Resonant atoms and molecules on the square tube at filling 2

Each site of the infinite square tube (four legs, joined by a ring of rungs at every step) holds any number of atoms a and molecules b, with n = n_a + 2n_b. A site has 2 leg bonds and 2 rung bonds.
H = −Σ_leg K_ij − ½ Σ_rung K_ij + Σ u_i, with K_ij = a_i†a_j + ½b_i†b_j + h.c. and u = 5n(n − 1) − (5/4)(b†a² + h.c.).
Bound e, the lowest energy per site at mean density ⟨n⟩ = 2.

Bounds and percentage ranges are rounded outwards (lower ends down, upper ends up), and the tail's coefficients down. Gaps and other percentages come from the printed numbers.

Anderson's bound writes H as a sum of overlapping cluster Hamiltonians h, each at least its lowest level. A chemical potential handles the density: replacing u by v = u − 9.5n shifts e by −19. Each h conserves N = Σ n, so small N can be diagonalized (levels at or near the minimum are rounded down, to certified floors). For the tail of large N, h is bounded by a sum of one-site floors, since ±K_ij ≤ n_i + n_j, and b†a² + h.c. ≤ 4n_b + ¼n_a(n_a − 1) gives u ≥ −(115/16)n + (75/16)n².
A leg bond has h = −K₁₂ + (1/3)(v₁ + v₂). For N = 0…6 the lowest levels are 0, −4.167, −7.287, −8.669, −8.6761, −6.984, −3.769. For whole n the floor is 1.5625n² − 6.5625n ≥ 5n − 21.25 on each end, so h ≥ 5N − 42.5, which is at least −7.5 from N = 7 on.
A rung bond has 1/2 times the h of a leg bond.
So e ≥ 19 − 8.6761 − 4.3381 ≥ 5.985.

For the star of bonds around a site, let h be 0.46u − 5.42n at the centre, plus the mean of 0.35u − 3.79n − K over its 2 leg neighbours, plus the mean of 0.19u − 2.01n − 0.5K over its 2 rung neighbours. For N = 0…12 the lowest levels are 0, −5.583, −8.223, −10.364, −12.021, −13.252, −14.28, −15.027, −15.481, −15.7065, −15.695, −15.325, −14.683, and none is below −13.786 from there to N = 18. For whole n the floor is 2.15625n² − 10.227n ≥ 2n − 17.275 on the centre, 0.82031n² − 3.6529n ≥ 2n − 9.57591 on each of 2 tips and 0.44531n² − 1.9379n ≥ 2n − 8.62664 on each of 2 tips, so h ≥ 2N − 53.6801, which is at least −15.6801 from N = 19 on. The stars add up to H with u replaced by u − 11.22n, so e ≥ 22.44 − 15.7065 ≥ 6.733.

Trial states bound e from above. The best Gutzwiller product of one-site states that was found has probabilities P(0), P(1), … ≈ 0.005, 0.181, 0.634, 0.171, 0.009, <0.001, … with |⟨a⟩| = 1.08 and |⟨b⟩| = 0.13. From its unrounded amplitudes, on-site energy 10.829 and hopping −3.537 give, allowing 0.001 for rounding errors, e ≤ 7.293. Products of clusters of 2 sites, holding 1/2 of the leg bonds, give 7.225. Matrix-product states of bond dimension 2, 4, 8 and 12 give 7.213, 7.155, 7.107 and 7.093.

In the table, a cluster's bonds first have equal weights within a class, each with its share of its ends. Then each u, n and bond gets its own weight. The chemical potential is optimized for every entry. Sectors up to the listed N are certified one by one, on symmetric states, which hold the lowest level by Perron–Frobenius. An asterisk means that the tail's floor is reached, so a higher N could do better. Gaps from the reweighted bounds to 7.093 are relative to T = 3.62, the size of the hopping energy in the matrix-product state.
clusters | sites | N ≤ | states in the largest sector | e ≥ (equal) | e ≥ (reweighted) | gap | seconds
bonds | 2, 2 | 18 | 195 | 5.985 | 5.985 | 31% | 0.4
pairs of adjacent bonds of one class | 3, 3 | 11 | 458 | 6.423 | 6.446 | 18% | 0.4
4-rings | 4, 4 | 14 | 3660 | 6.447 | 6.589 | 14% | 0.9
stars | 5 | 18 | 97298 | 6.666* | 6.749* | 9.5% | 68

For the stars, leaving the weights of n or of u unoptimized gives 6.733 or 6.691. With all weights free, also making equivalent sites agree on every P(n) up to n = 5 gives 6.794. Thus 6.794 ≤ e ≤ 7.093, and the Gutzwiller bound is too high by 5.5% to 14% of T.

With the hopping scaled by s, using reweighted 4-rings:
s | e ≥ | Gutzwiller e ≤
1/4 | 8.169 | 8.233
1/2 | 7.940 | 8.233
3/4 | 7.429 | 8.040
5/4 | 5.542 | 6.326
3/2 | 4.385 | 5.244
2 | 1.889 | 2.881
As e is concave in s, the true hopping energy at s = 1 is at least (1.889 − 7.093)/1 = −5.204 and at most (7.093 − 7.94)/0.5 = −1.694.